Lattice gas on the trillium lattice, with V₁, V₂, V₃, V₄ and V₅

The infinite trillium lattice has sites (2,1,−1), (0,0,0), (−1,2,1), (1,−1,2), repeated with periods (4,0,0), (0,4,0) and (0,0,4), with metric R² = x² + y² + z². Each site has an occupation n = 0 or 1, and H = Σ V nᵢnⱼ, counting each pair once, with couplings labelled by symmetry class.

class | R² | example | pairs per site
1 | 6 | (2,1,−1) to (0,0,0) | 3
2 | 14 | (0,0,0) to (3,2,1) | 6
3 | 16 | (0,0,0) to (4,0,0) | 3
4 | 22 | (0,0,0) to (−3,3,2) | 3
5 | 30 | (0,0,0) to (−5,2,1) | 6

Bound the least energy per site E₀ at each density θ from 0 to 1/2, for (V₁, V₂, V₃, V₄, V₅) = (3, 1, −2, 1, −1) and (8, 3, 1, 1, 1).

With spatial averages θ = ⟨n⟩ and P = ⟨nᵢnⱼ⟩, the energy per site is E = 3V₁P₁ + 6V₂P₂ + 3V₃P₃ + 3V₄P₄ + 6V₅P₅. An inequality that holds in every state of a small cluster can be averaged over all the cluster's symmetry images. That makes it a linear constraint on these moments in any configuration, periodic or not. Below, a, b, c, … are the values on a cluster's sites, in order, and brackets give the classes of their pairs. Coexisting domains of two structures attain the chord between their points (θ, E). Kanamori's method proves a chord to be E₀ by writing E minus the chord as a sum of nonnegative terms.

For (3, 1, −2, 1, −1), E = 9P₁ + 6P₂ − 6P₃ + 3P₄ − 6P₅. A search of periodic cells suggests these structures, with moments (θ, P₁, P₂, P₃, P₄, P₅):
I: the empty lattice; (0, 0, 0, 0, 0, 0); E = 0
II: particles only where x ≡ 2 mod 4 (4-site cell, space group R32); (1/4, 0, 0, 1/4, 0, 0); E = −3/2
III: particles only where z ≡ 0, 1 mod 5 (20-site cell, space group P4₃2₁2); (2/5, 2/15, 1/15, 1/3, 0, 1/5); E = −8/5
IV: vacancies only where z ≡ 0, 1 mod 5 (20-site cell, space group P4₃2₁2); (3/5, 1/3, 4/15, 8/15, 1/5, 2/5); E = −2/5

On the triangle a (0,0,0), b (4,0,0), c (−1,−2,1) [ac in class 1; ab in 3; bc in 5], the integer N = a−b+c has ⟨N⟩ = θ and ⟨N²⟩ = 3θ + 2P₁ − 2P₃ − 2P₅, so N(N−1) ≥ 0 gives L₁ = θ + P₁ − P₃ − P₅ ≥ 0.
Chord I–II is exact, as E + 6θ = 6L₁ + 3P₁ + 6P₂ + 3P₄ ≥ 0.
On the triangle a (4,0,0), b (−1,−2,1), c (1,3,2) [ac in 4; ab, bc in 5], (a−b+c)(a−b+c−1) ≥ 0 gives L₂ = θ + P₄ − 2P₅ ≥ 0.
On the tetrahedron a (2,1,−1), b (0,0,0), c (3,−2,1), d (1,3,2) [ab in 1; ac, ad, bc, bd in 2; cd in 5], N = a+b+c+d has ⟨N⟩ = 4θ and ⟨N²⟩ = 4θ + 2P₁ + 8P₂ + 2P₅, so (N−1)(N−2) ≥ 0 gives L₃ = 1 − 4θ + P₁ + 4P₂ + P₅ ≥ 0.
On the tetrahedron a (0,0,0), b (3,2,1), c (1,3,2), d (2,1,3) [bc, bd, cd in 1; ab, ac, ad in 2], N = a+b+c+d has ⟨N⟩ = 4θ and ⟨N²⟩ = 4θ + 6P₁ + 6P₂, so (N−1)(N−2) ≥ 0 gives L₄ = 1 − 4θ + 3P₁ + 3P₂ ≥ 0.
Chord II–III is not proved: E − (−(2/3)θ − 55/39) = 6L₁ + (4/13)L₂ + (8/13)L₃ + (31/39)L₄ + (15/13)P₂ + (35/13)P₄ ≥ 0 falls 1/13 short, at moments (4/13, 1/13, 0, 3/13, 0, 2/13) for which no structure was found.
On (1,3,−2), (0,0,0), (3,2,1) [all pairs in class 2], (a+b+c−1)(a+b+c−2) ≥ 0 gives L₅ = 1 − 3θ + 3P₂ ≥ 0.
On (1,−1,−2), (0,0,0), (3,2,1) [ab in 1; bc in 2; ac in 4], (a+b+c−1)(a+b+c−2) ≥ 0 gives L₆ = 1 − 3θ + P₁ + P₂ + P₄ ≥ 0.
Chord III–IV is exact, as E − (6θ − 4) = 6L₁ + L₅ + 3L₆ ≥ 0.

A linear program at fixed θ also bounds E₀, starting from the range that the one-site moment leaves each term alone (Fréchet's inequalities). The table gives its bound at the θ of II and III as larger clusters are admitted, and the worst gap there, relative to the 64/25 by which III beats a random arrangement with the same θ, which has E = 24/25.

θ | 1/4 | 2/5 | gap
each term alone (Fréchet) | −3 | −24/5 | 125%
plus L on ≤ 3 sites | −3/2 | −8/5 | 0
plus L on ≤ 4 sites | −3/2 | −8/5 | 0

For (8, 3, 1, 1, 1), E = 24P₁ + 18P₂ + 3P₃ + 3P₄ + 6P₅. The candidates are:
I: θ = 0, E = 0
V: particles only where x + y − z ≡ 2 mod 8 (8-site cell, space group R32); (1/8, 0, 0, 0, 0, 0); E = 0
II: θ = 1/4, E = 3/4
VI: particles only where z ≡ 0 mod 3 (12-site cell, space group P4₁2₁2); (1/3, 0, 1/9, 2/9, 2/9, 0); E = 10/3
VII: particles only where z ≡ 0, 1, 4 mod 7 (28-site cell, space group P4₁2₁2); (3/7, 2/21, 1/7, 8/21, 4/21, 1/21); E = 48/7
VIII: particles only where z ≡ 1 mod 2 (4-site cell, space group C222₁); (1/2, 1/6, 1/6, 1/2, 1/6, 1/6); E = 10

Chord I–V is exact, as E = 24P₁ + 18P₂ + 3P₃ + 3P₄ + 6P₅ ≥ 0.
On a (2,1,−1), b (0,0,0), c (4,0,0), d (−1,2,1), e (3,2,1), f (1,−1,2), g (1,3,2), k (2,1,3), add these lines, whose means follow the arrows:
  −(a + b + c + d + e + f + g + k) → −8θ
  ab + ac + ae + bd + bf + ce + dg + eg + ek + fk + gk → 11P₁
  ad + af + ag + be + bg + bk + cf + ck + df + dk + ef → 11P₂
  ak + bc + de + fg → 4P₃
  cg → P₄
  cd → P₅
Over 2⁸ states the least sum is −1, so L₇ = 1 − 8θ + 11P₁ + 11P₂ + 4P₃ + P₄ + P₅ ≥ 0.
Chord V–II is exact, as E − (6θ − 3/4) = (3/4)L₇ + (63/4)P₁ + (39/4)P₂ + (9/4)P₄ + (21/4)P₅ ≥ 0.
On the tetrahedron a (−2,1,−1), b (0,0,0), c (−1,2,1), d (1,−1,2) [ab, ac, bc, bd in 1; cd in 2; ad in 4], N = a+b+c+d has ⟨N⟩ = 4θ and ⟨N²⟩ = 4θ + 8P₁ + 2P₂ + 2P₄, so (N−1)(N−2) ≥ 0 gives L₈ = 1 − 4θ + 4P₁ + P₂ + P₄ ≥ 0.
On a (2,1,−1), b (4,0,0), c (0,4,0), d (−1,2,1), e (3,2,1), f (1,−1,2), g (1,3,2), k (2,1,3), l (0,0,4), add:
  −2(b + c + l) − 4(a + d + e + f + g + k) → −30θ
  2(ae + be + cg + dg + eg + ek + fk + gk + kl) + ab + cd + fl → 21P₁
  2(ad + af + ag + df + dk + ef) + ac + bf + bk + ce + dl + gl → 18P₂
  2(ak + de + fg) → 6P₃
  bg + ck + el → 3P₄
  2(al + bd + cf) → 6P₅
Over 2⁹ states the least sum is −6, so L₉ = 2 − 10θ + 7P₁ + 6P₂ + 2P₃ + P₄ + 2P₅ ≥ 0.
Chord II–VI is exact, as E − (31θ − 7) = (5/2)L₄ + (3/2)L₈ + (3/2)L₉ + 3P₅ ≥ 0.
On a (2,1,−1), b (0,0,0), c (4,0,0), d (−1,−2,1), e (−1,2,1), f (1,−1,2), add:
  −2(a + b + c + d + e + f) → −12θ
  ab + ac + bd + be + bf + df → 6P₁
  ae + af + cf + ef → 4P₂
  bc + de → 2P₃
  ad → P₄
  cd + ce → 2P₅
Over 2⁶ states the least sum is −3, so L₁₀ = 3 − 12θ + 6P₁ + 4P₂ + 2P₃ + P₄ + 2P₅ ≥ 0.
On a (2,1,−1), b (0,0,0), c (4,0,0), d (−1,−2,1), e (−1,2,1), f (1,−1,2), g (1,3,2), add:
  −2(a + b + c + d + e + f + g) → −14θ
  ab + ac + bd + be + bf + df + eg → 7P₁
  ae + af + ag + bg + cf + ef → 6P₂
  bc + de + fg → 3P₃
  ad + cg → 2P₄
  cd + ce + dg → 3P₅
Over 2⁷ states the least sum is −3, so L₁₁ = 3 − 14θ + 7P₁ + 6P₂ + 3P₃ + 2P₄ + 3P₅ ≥ 0.
Chord VI–VII is not proved: E − (37θ − 313/34) = (27/68)L₃ + (203/68)L₄ + (99/68)L₈ + (93/68)L₁₀ + (3/34)L₁₁ + (177/68)P₅ ≥ 0 falls 7/34 short, at moments (13/34, 1/17, 2/17, 5/17, 3/17, 0) for which no structure was found.
On (−2,1,−1), (0,0,0), (3,2,1) [ab in 1; bc in 2; ac in 5], (a+b+c−1)(a+b+c−2) ≥ 0 gives L₁₂ = 1 − 3θ + P₁ + P₂ + P₅ ≥ 0.
On the sites of L₉, add:
  −2(b + c + l) − 3(a + d + f) − 4(e + g + k) → −27θ
  2(eg + ek + gk) + ab + ae + be + cd + cg + dg + fk + fl + kl → 15P₁
  ad + af + ag + bk + ce + df + dk + ef + gl → 9P₂
  ak + de + fg → 3P₃
  bg + ck + el → 3P₄
  al + bd + cf → 3P₅
Over 2⁹ states the least sum is −7, so L₁₃ = 7 − 27θ + 15P₁ + 9P₂ + 3P₃ + 3P₄ + 3P₅ ≥ 0.
Chord VII–VIII is exact, as E − (44θ − 12) = 2L₄ + 3L₁₂ + L₁₃ ≥ 0.
So at chemical potential μ the ground state has θ = 1/8 for 0 < μ < 6 and θ = 1/4 for 6 < μ < 31. This leaves out the structures next to an unproved chord. At θ = 1/2 the linear program's bound, with Fréchet's inequalities always kept, drops from 10 to 29/3 without L₄, 19/2 without L₁₂ and 39/4 without L₁₃. No other single L matters there.

The searches whose results were kept took 0.8 s, with candidate clusters and inequalities already listed.